Local energies of the spin-(½, 1) Heisenberg sawtooth chain with rhombic anisotropy

Each cell n ∈ ℤ has spins aₙ and bₙ of lengths ½ and 1 (ħ = 1), and

H = Σₙ [aₙ·bₙ + bₙ·aₙ₊₁ + aₙ·aₙ₊₁ − 0.25 [(bˣₙ)² − (bʸₙ)²]].

Bound the ground-state energy per cell, e, by Barta's inequality with Jastrow functions.

Bounds are rounded outwards (lower ones down, upper ones up), but a fraction's decimal after ≈ is rounded to the nearest. Gaps come from the printed bounds.

No pattern of turns by π about z, repeating every one or two cells, makes all off-diagonal elements negative. So replace each by minus its size, which gives an energy e′ ≤ e. The gaps below include e − e′. The ground state is then nonnegative, so for any ψ > 0, e′ is an average of the local energy Hψ/ψ per cell over configurations, and at least its minimum. For spins of length s and z component m, put ψ = φ Π √binomial(2s, s + m). A step from m to m ± 1 then contributes s ∓ m in place of a square root. A pattern lists the sites in the order a₁, b₁, a₂, … and repeats. In patterns, +, 0 and − are m = 1, 0 and −1.

For φ = 1 the local energy is 1 on ↑+, −0.75 on ↑0, −3 on ↑−, 0.125 on ↑+↑0, −2 on ↑+↓+ and −1.875 on ↑+↓0, and a search of all patterns finds nothing lower than −3.

For φ = Πₙ u^((bᶻₙ)²), lowering aᶻₙ and raising bᶻₙ multiplies φ by u^(2bᶻₙ + 1); lowering bᶻₙ and raising aᶻₙ₊₁, by u^(−2bᶻₙ + 1); lowering aᶻₙ and raising aᶻₙ₊₁, by 1; lowering bᶻₙ twice, by 1 (with the values before the move).

pattern | local energy | at u = 3/2
↑+ | 1 | 1.0000
↑0 | 0.25 − u | −1.2500
↑− | −1 − 2u⁻¹ | −2.3333
↑+↑0 | 0.625 − 0.5u | −0.1250
↑+↓0 | −0.875 − 0.5(u⁻¹ + u) | −1.9583
↑0↓0 | −0.75 − u | −2.2500

Each piece of the local energy depends on at most three consecutive spins, so a configuration is a path through overlapping words, and the lowest is a cycle. The table shows a few, including the lowest from a search of them all, the pattern ↑−, so e ≥ −7/3 ≈ −2.3333.

For φ = Πₙ u^(2 (aᶻₙbᶻₙ + bᶻₙaᶻₙ₊₁)) v^((bᶻₙ)²), lowering aᶻₙ and raising bᶻₙ multiplies φ by u^(−2bᶻₙ₋₁ − 2bᶻₙ + 2aᶻₙ₊₁ − 1) v^(2bᶻₙ + 1); lowering bᶻₙ and raising aᶻₙ₊₁, by u^(−2aᶻₙ + 2bᶻₙ + 2bᶻₙ₊₁ − 1) v^(−2bᶻₙ + 1); lowering aᶻₙ and raising aᶻₙ₊₁, by u^(−2bᶻₙ₋₁ + 2bᶻₙ₊₁); lowering bᶻₙ twice, by u^(−4aᶻₙ − 4aᶻₙ₊₁).

pattern | local energy | at u = 9/10, v = 10/9
↑+ | 1.25 − 0.25u⁻⁴ | 0.8690
↑0 | 0.25 − v | −0.8611
↑− | −0.75 − 2u⁴v⁻¹ − 0.25u⁴ | −2.0950
↑+↑0 | 0.75 − 0.125u⁻⁴ − 0.5u⁻²v | −0.1264
↑+↓− | −1 − u⁻²v⁻¹ | −2.1111
↑0↓0 | −0.75 − u⁻²v | −2.1217

With words of five spins, the search finds no cycle below the pattern ↑0↓0, so e ≥ −6187/2916 ≈ −2.1217.

A matrix-product state of bond dimension 32 gives e ≤ −1.3651. Each row below optimizes one factor for every product of z components of its type and of even degree. Distances count places in the order above. The factors printed above were simplified, so a row of the same type can do better. A gap is the distance to −1.3651 as a fraction of |e| ≈ 1.3651.

products | factors | e ≥ | gap | some lowest patterns | time
one site | 1 | −2.295 | 68% | ↑−, ↓+, ↑0↓0 | 0.01 s
pairs, distance ≤ 1 | 3 | −2.111 | 55% | ↑−, ↓+, ↑+↓− | 0.01 s
pairs, distance ≤ 2 | 5 | −1.866 | 37% | ↑−, ↓+, ↑0↓0↑− | 0.01 s
pairs, distance ≤ 3 | 7 | −1.866 | 37% | ↑−, ↓+, ↑+↓− | 0.04 s
pairs, distance ≤ 4 | 9 | −1.831 | 34% | ↓0, ↑0↓0, ↑+↑0↓−↓0 | 0.3 s
degree ≤ 4, distance ≤ 2 | 9 | −1.836 | 34% | ↓+, ↑+↓−, ↑−↓+ | 0.04 s
degree ≤ 4, distance ≤ 3 | 19 | −1.807 | 32% | ↑−, ↓+, ↑0↓0 | 0.1 s

So local energies and that state give −1.807 ≤ e ≤ −1.3651. The lower bound comes from the optimized factors of the row “degree ≤ 4, distance ≤ 3”, by a separate certificate that is not printed. For comparison, locally translation-invariant density matrices on six spins give e ≥ −1.3722 (0.3 s), a gap of 0.0071, which is 62 times narrower than the 0.4419 of local energies. Altogether, with those density matrices, −1.3722 ≤ e ≤ −1.3651.